Twelve quantum particles joined as an icosahedron: bounds from springs

Twelve distinguishable particles of mass 1, except that number 12 has mass 2, move in the three-dimensional continuum at zero total momentum. They are bonded along 1–2, 1–6, 1–7, 1–8, 1–11, 2–3, 2–6, 2–8, 2–12, 3–4, 3–8, 3–9, 3–12, 4–5, 4–9, 4–10, 4–12, 5–6, 5–10, 5–11, 5–12, 6–11, 6–12, 7–8, 7–9, 7–10, 7–11, 8–9, 9–10, 10–11, and H = Σpᵢ²/2mᵢ + Σ_bonds v(r), with ħ = 1. Bound the ground-state energy E for v = ln r and v = r^(3/2).

Bounds are rounded outwards (lower ones down, upper ones up), and the constants in their formulas in the safe direction. Percentages come from the printed numbers.

If the kinetic energy is at least Σap², with each p conjugate to its bond, then E is at least the sum of the lowest levels e(a) of ap² + v. The naive split divides each particle's 1/2m equally among its bonds. Any springs kr²/2 on the bonds give a split that wastes nothing: if their ground state has ⟨r²⟩ = (3/2)D on a bond, then a = kD²/2 and p = Σₗ⟨rₗ·r⟩pₗ/⟨r²⟩ (optimized Hall–Post). In the tables D, a and e are rounded down in turn, and sums count each bond of a row. For k = 1 the normal modes' z = ω² solve (z − 6)⁴(z² − 10z + 20)²(2z³ − 27z² + 110z − 130) = 0, and are 2.08, 2.76, 2.76, 4.54, 6, 6, 6, 6, 6.88, 7.24, 7.24, so Σω = ΣD ≈ 24.70.
bonds | naive a | D | a
1–2, 1–6, 2–8, 3–8, 3–9, 4–9, 4–10, 5–10, 5–11, 6–11 | 1/10 + 1/10 = 1/5 | 0.842514 | 0.354914
1–7, 7–8, 7–9, 7–10, 7–11 | 1/10 + 1/10 = 1/5 | 0.843439 | 0.355694
1–8, 1–11, 8–9, 9–10, 10–11 | 1/10 + 1/10 = 1/5 | 0.843498 | 0.355744
2–3, 2–6, 3–4, 4–5, 5–6 | 1/10 + 1/10 = 1/5 | 0.843498 | 0.355744
2–12, 3–12, 4–12, 5–12, 6–12 | 1/10 + 1/20 = 3/20 | 0.724361 | 0.262349

For v = ln r, scaling gives e(a) ≥ 1.04433 + (ln a)/2. The best springs obey k ∝ 1/D, solved by iteration (0.2 s) and rounded.
bond | naive e | e at k = 1 | tuned k | D | a | e
1–2 (×10) | 0.239 | 0.5263 | 0.81 | 0.92831 | 0.34901 | 0.5180
1–7 (×5) | 0.239 | 0.5274 | 0.8 | 0.94139 | 0.35448 | 0.5257
1–8 (×5) | 0.239 | 0.5275 | 0.8 | 0.94014 | 0.35354 | 0.5244
2–3 (×5) | 0.239 | 0.5275 | 0.83 | 0.91213 | 0.34527 | 0.5126
2–12 (×5) | 0.095 | 0.3752 | 1 | 0.75344 | 0.28383 | 0.4146
Summing over bonds gives E ≥ 6.450 (naive), 15.0510 (k = 1) and 15.0665 (tuned k). Parabolas α + 0.783 kr²/2 that touch v lie above it, so envelope theory gives Σα + (3/2)Σω ≤ −8.695 + 33.898 × √0.783, and E ≤ 21.301. A Gaussian with variances sD has ⟨H⟩ ≤ 8.4743/s + 15 ln s + 9.3297, so E ≤ 15.765 at s = 0.565. Write it as exp(−ρ²/4s). Any function of this hyperradius ρ sees at most −1.0272∇² + 30 ln ρ − 42.658 in 33 dimensions, the operator that reproduces those terms, so E ≤ 15.689.
Thus 15.0665 ≤ E ≤ 15.689. Relative to ⟨T⟩ = 15, the three splits fall short by 62%, 4.3% and 4.2%, and the envelope misses by 37%. Tuning the springs closes 2% of the gap left at k = 1.

For v = r^(3/2), scaling gives e(a) ≥ 2.70809 a^(3/7). The best springs obey k ∝ 1/D^(1/4), solved by iteration (0.2 s) and rounded.
bond | naive e | e at k = 1 | tuned k | D | a | e
1–2 (×10) | 1.358 | 1.737235 | 0.96 | 0.858629 | 0.353877 | 1.735058
1–7 (×5) | 1.358 | 1.738870 | 0.96 | 0.860727 | 0.355608 | 1.738690
1–8 (×5) | 1.358 | 1.738975 | 0.96 | 0.860745 | 0.355623 | 1.738722
2–3 (×5) | 1.358 | 1.738975 | 0.96 | 0.857544 | 0.352983 | 1.733178
2–12 (×5) | 1.201 | 1.526199 | 1 | 0.730291 | 0.266662 | 1.536902
Summing over bonds gives E ≥ 39.955 (naive), 51.087445 (k = 1) and 51.088040 (tuned k). Parabolas α + 1.55 kr²/2 that touch v lie above it, so envelope theory gives Σα + (3/2)Σω ≤ 7.536 + 36.411 × √1.55, and E ≤ 52.868. A Gaussian with variances sD has ⟨H⟩ ≤ 9.10260/s + 56.4651 s^(3/4), so E ≤ 51.130 at s = 0.415. Functions of its hyperradius see at most −1.10335∇² + 4.12430 ρ^(3/2) in 33 dimensions, so E ≤ 51.125.
Thus 51.088040 ≤ E ≤ 51.125. Relative to the best upper bound, the three splits fall short by 22%, 0.073% and 0.072%, and the envelope misses by 3.4%. Tuning the springs closes 2% of the gap left at k = 1.